Bounds on the magnetization curve of the spin-1/2 Heisenberg antiferromagnet on the frustrated bilayer square lattice, J = (1/3, 1, 1/3)

Spins 1/2 sit on the infinite frustrated bilayer square lattice. Its 2D cell has two sites (A1, A2), and A1(1,0) is A1 shifted by (1,0) cells. Each cell's nine bonds form three symmetry classes:
class 1, J₁ = 1/3: A1–A1(1,0), A1–A1(0,1), A2–A2(1,0), A2–A2(0,1) (in a layer, making separate nets)
class 2, J₂ = 1: A1–A2 (rungs, making dimers)
class 3, J₃ = 1/3: A1–A2(1,0), A1–A2(−1,0), A1–A2(0,1), A1–A2(0,−1) (diagonals between the layers, making separate nets)
H = Σ J Sᵢ·Sⱼ − h Σ Sᶻᵢ counts each bond once, with ħ = 1. Bound the ground-state energy per site e at every h ≥ 0, and the field h* at which all spins become polarized.

Decimal bounds and ranges are rounded outwards (lower ends down, upper ends up). Gaps come from the rounded bounds.

Let c₁, c₂, c₃ be the mean of ⟨S·S⟩ over each class, and m that of ⟨Sᶻ⟩. Then e = (2/3)c₁ + (1/2)c₂ + (2/3)c₃ − hm. A piece with total spin T has Tᶻ ≤ T, so any rising line under its levels, plotted against T, is an operator inequality in Tᶻ. Averaged over the piece's symmetry copies, it holds for these means in any state. S₁, S₂, … are a piece's spins as listed, and a sum of spins shares its letter with its quantum number.

The bond A1–A1(1,0) has levels −3/4, 1/4 at T = 0, 1, so c₁ ≥ max[−3/4, 2m − 3/4].
The bond A1–A2 likewise gives c₂ ≥ max[−3/4, 2m − 3/4].
The bond A1–A2(1,0) likewise gives c₃ ≥ max[−3/4, 2m − 3/4].
(a) On the triangle {A1, A2, A2(1,0)}, T = S₁+S₂+S₃ gives S₁·S₂ + S₁·S₃ + S₂·S₃ = (1/2)T(T+1) − 9/8. Its lowest level for each T is −3/4, 3/4 at T = 1/2, 3/2, and Tᶻ averages to 3m. So
  c₁ + c₂ + c₃ ≥ max[−3/4, (9/2)m − 3/2].
(b) On the 5-site piece {A1, A2, A1(−1,0), A1(1,0), A2(1,0)}, K = S₄+S₅, L = S₃+K, M = S₂+L and T = S₁+M give S₁·M + 2S₂·L + 2S₄·S₅ = (1/2)T(T+1) + (1/2)M(M+1) − L(L+1) + K(K+1) − 21/8. Its lowest level for each T is −3, −3/2, 3 at T = 1/2, 3/2, 5/2, and Tᶻ averages to 5m. So
  4c₁ + 3c₂ + 5c₃ ≥ max[−3, (15/2)m − 15/4, (45/2)m − 33/4].

Minimizing e under these, with c₁ ≤ 1/4, c₂ ≤ 1/4, c₃ ≤ 1/4 and |m| ≤ 1/2, gives a broken line:
h | optimal c₁, c₂, c₃ | optimal m | e ≥
0 to 1/6 | −3/4, 0, 0 | 0 | −1/2
1/6 to 19/24 | −11/20, −1/10, −1/10 | 1/10 | −29/60 − (1/10)h
19/24 to 23/12 | −5/12, −5/12, 1/12 | 1/6 | −31/72 − (1/6)h
23/12 to 35/12 | −1/4, 1/8, −1/4 | 1/4 | −13/48 − (1/4)h
above 35/12 | 1/4, 1/4, 1/4 | 1/2 | 11/24 − (1/2)h
As e is concave in h, and its slope is at least −1/2, only the corners need proof, each by a positive combination of the inequalities:
  h = 0: e = (1/12)c₁ + (1/4)(c₁ + c₂ + c₃) + (1/12)(4c₁ + 3c₂ + 5c₃) ≥ −1/16 − 3/16 − 1/4 = −1/2
  h = 1/6: e = (1/12)(c₁ − 2m) + (1/4)(c₁ + c₂ + c₃) + (1/12)(4c₁ + 3c₂ + 5c₃) ≥ −1/16 − 3/16 − 1/4 = −1/2
  h = 19/24: e = (1/12)(c₁ − 2m) + (1/4)(c₁ + c₂ + c₃) + (1/24)(8c₁ + 6c₂ + 10c₃ − 15m) ≥ −1/16 − 3/16 − 5/16 = −9/16
  h = 23/12: e = (1/12)(c₁ − 2m) + (1/8)(2c₁ + 2c₂ + 2c₃ − 9m) + (1/24)(8c₁ + 6c₂ + 10c₃ − 15m) ≥ −1/16 − 3/8 − 5/16 = −3/4
  h = 35/12: e = (1/6)(c₁ − 2m) + (1/6)(c₃ − 2m) + (1/4)(2c₁ + 2c₂ + 2c₃ − 9m) ≥ −1/8 − 1/8 − 3/4 = −1

Trial states give upper bounds. In the cone state the spins have azimuth 0° at A1, 0° at A2, advancing by 180° and 180° per cell along the axes, and one polar angle θ. So e ≤ −(5/24) sin²θ + (11/24) cos²θ − (1/2)h cos θ, which is least at cos θ = (3/8)h, up to 1.
State 1 has each class-2 bond at its lowest level with T = Tᶻ = 0: c₁ = 0, c₂ = −3/4, c₃ = 0 and m = 0, so e ≤ −3/8.
State 2 has all spins up: c₁ = 1/4, c₂ = 1/4, c₃ = 1/4 and m = 1/2, so e ≤ 11/24 − (1/2)h.

The pieces are added one at a time below. Gaps are relative to 0.375, the size of the trial energy at h = 0. The last column is what the inequalities allow once e is at most the trial energy, before that is rounded.
h | e ≥ from bonds | with (a) | with (b) | e ≤ | gap | m over its saturated value
0 | −1.375 | −0.542 | −0.500 | −0.375 (state 1) | 33% | ≤ 0.40
0.5 | −1.375 | −0.605 | −0.534 | −0.375 (state 1) | 42% | ≤ 0.52
1 | −1.375 | −0.681 | −0.598 | −0.375 (state 1) | 59% | ≤ 0.66
1.5 | −1.375 | −0.764 | −0.681 | −0.419 (cone) | 70% | ≤ 0.82
2 | −1.375 | −0.848 | −0.771 | −0.583 (cone) | 50% | 0.09 to 0.91
2.5 | −1.375 | −0.931 | −0.896 | −0.794 (cone) | 27% | 0.27 to 0.99

Above h = 35/12 the lower bound equals the polarized state's energy, so h* ≤ 35/12. The cone is lower than that state up to h = 8/3. So 2.666 ≤ h* ≤ 2.917.